A ladder of bounds on the lowest ¹Σ⁺ level of two electrons on charges 1 and 1/2 at R = 1.25 bohr

Two electrons move in the continuum around fixed point charges: X(1) and X(2) are a distance R apart, where R = 1.25. In atomic units Ĥ = h₁ + h₂ + 1/r₁₂, with h = −∇²/2 − 1/r_X(1) − (1/2)/r_X(2). Energies omit the Coulomb energy among the centres, (1/2)/1.25 = 0.4. The point group is C∞v, of whose rotations about the z axis only multiples of 45° are used to sort the states. In the sector ¹Σ⁺ (totally symmetric), the levels are E₀ ≤ E₁ ≤ …, with each multiplet counted once. Enclose E₀.

Bounds are rounded outwards (lower ones and ρ down, upper ones up). Percentage gaps come from the printed numbers.

The simplest bound unites the centres. With the hydrogen-like g_A = −∇²/2 − 1.5/r_A, h = (2/3)g_X(1) + (1/3)g_X(2), so dropping the repulsion and filling each g's shells gives at least −2.25 for singlets (1s²). The states of h below −0.059 are counted by the eigenvalues above 1 of its Birman–Schwinger kernel. Expanding that in 1300 Sturmians, with a bound on the rest, shows that eigenvalue number 31 is at most 0.892, so there are only 30: 10×σ + 6×π + 3×δ + φ. Gaussian orbitals |i⟩ approximate those, and 5×σ + 3×π + δ more allow for correlation. Bounds on their residuals prove h ≥ Σ eᵢ|i⟩⟨i| − 0.059(1 − P), where P projects on all 43. These are the main ones used below, with their radius about the centre of charge, their mean inverse distance from each kind of centre (which shows where they sit) and their e:

orbital | √⟨r²⟩ | ⟨1/r_X(1)⟩ | ⟨1/r_X(2)⟩ | e
1σ | 1.47 | 1.09 | 0.83 | −0.8677
2σ | 3.33 | 0.43 | 0.47 | −0.3086
3σ | 4.92 | 0.32 | 0.28 | −0.2456
4σ | 8.5 | 0.18 | 0.19 | −0.1324
5σ | 7.4 | 0.17 | 0.17 | −0.1264

¹Σ⁺ has 15·16/2 (σ⊗σ) + 9·10/2 (π⊗π) + 4·5/2 (δ⊗δ) + 1·2/2 (φ⊗φ) = 176 configurations. Without repulsion a configuration has its bare energy, the sum of its e. A state with an electron outside P is only known to lie above −0.8677 − 0.059 = −0.9267, a ceiling on every bound from these orbitals. Bazley's projection restores part of the repulsion: by Cauchy–Schwarz, 1/r₁₂ is at least the operator that is (Q r₁₂ Q)⁻¹ on a set Q of configurations and 0 elsewhere, so that replacement lowers every level.

Alone in Q, a configuration is lifted by 1/⟨r₁₂⟩, which is less than its true ⟨1/r₁₂⟩, while the others stay at their bare energies. The lowest few are:

sector | configuration | bare | ⟨r₁₂⟩ | bare + 1/⟨r₁₂⟩ | ⟨1/r₁₂⟩
¹Σ⁺ | (1σ)² | −0.8677 − 0.8677 = −1.7354 | 1.863 | −1.20 | 0.720
¹Σ⁺ | 1σ 2σ | −0.8677 − 0.3086 = −1.1763 | 3.109 | −0.85 | 0.445
¹Σ⁺ | 1σ 3σ | −0.8677 − 0.2456 = −1.1133 | 4.710 | −0.90 | 0.298
¹Σ⁺ | 1σ 4σ | −0.8677 − 0.1324 = −1.0001 | 7.977 | −0.87 | 0.181
¹Σ⁺ | 1σ 5σ | −0.8677 − 0.1264 = −0.9941 | 7.033 | −0.85 | 0.170

With Q made of all configurations of the lowest orbitals (22 s in all), each sector's first two levels are bounded as follows:

orbitals | size of Q in ¹Σ⁺ | E₀ ≥ | E₁ ≥
1 | 1 | −1.1987 | −1.1763
2 | 3 | −1.1963 | −1.1133
4 | 4 | −1.1942 | −1.1133
5 | 7 | −1.1900 | −1.0001
7 | 16 | −1.1893 | −0.9818
13 | 22 | −1.1885 | −0.9818
17 | 52 | −1.1870 | −0.9334
30 | 83 | −1.1861 | ceiling
36 | 117 | −1.1782 | ceiling
43 | 176 | −1.1497 | ceiling

For a normalized ψ of K symmetrized correlated Gaussians, λ = ⟨Ĥ⟩ is an upper bound and r = (Ĥ − λ)ψ is the residual. If λ < ρ ≤ E₁, then (Ĥ − E₀)(Ĥ − ρ) ≥ 0, which gives Temple's E₀ ≥ λ − ‖r‖²/(ρ − λ). Even with half its kinetic energy, h is certified to stay above −1.44. So with T the electrons' kinetic energy and any s > 0, Ĥ + c ≥ (T + s)/2 for c = 2.88 + s/2. Dividing the product by Ĥ + c discounts the residual's short wavelengths, and gives the weighted bound E₀ ≥ λ − μ(ρ + c)/(ρ − λ) for a certified μ ≥ 2⟨r|(T + s)⁻¹|r⟩. Both norms are rounded up far enough to cover the rounding of λ.

¹Σ⁺ has ρ = −0.927, s = 1 and c = 3.38:

K | λ | ‖r‖² | μ | Temple's bound | weighted bound | seconds
4 | −1.116 | 0.461 | 0.0400 | −3.56 | −1.636 | 0.2
8 | −1.131 | 0.270 | 0.00892 | −2.46 | −1.239 | 0.5
16 | −1.1352 | 0.128 | 0.00144 | −1.750 | −1.1522 | 1
32 | −1.13578 | 0.0564 | 0.000225 | −1.406 | −1.13843 | 2.2
64 | −1.135863 | 0.0221 | 1.79×10⁻⁵ | −1.242 | −1.136074 | 5.3
128 | −1.1358697 | 0.00784 | 1.34×10⁻⁶ | −1.1735 | −1.1358855 | 14
256 | −1.13587019 | 0.00429 | 1.66×10⁻⁷ | −1.1565 | −1.13587214 | 44

In the last row ρ − λ = 0.20887019, so the weighted bound subtracts 1.66×10⁻⁷·2.453/0.20887019 ≤ 0.00000195.

Here are the lower bounds together. In brackets is each one's gap to the best upper bound, relative to the ionization energy (the ion's ground energy, from a separate trial function, less this level's upper bound: −0.867 + 1.135 = 0.268 for ¹Σ⁺).

method | ¹Σ⁺
united centres | −2.25 (416%)
bare | −1.7354 (224%)
Bazley, one configuration | −1.1987 (23%)
Bazley, 43 orbitals | −1.1497 (5.2%)
Temple | −1.1565 (7.7%)
weighted | −1.13587214 (0.00073%)
E₀ ∈ | [−1.13587214, −1.13587019]

Adding 0.4 for the centres puts ¹Σ⁺ below −0.735, at least 0.110 below separated centres with one 1s electron on a charge 1 and one 1s electron on a charge 1/2 (−1/2 − 1/8 = −0.625). The last trial functions have these means, which are not bounds (Σ runs over the electrons, and equivalent centres are averaged):

state | kinetic energy | r₁₂ | 1/r₁₂ | Σ1/r_X(1) | Σ1/r_X(2)
¹Σ⁺ | 0.841 | 2.67 | 0.486 | 1.748 | 1.431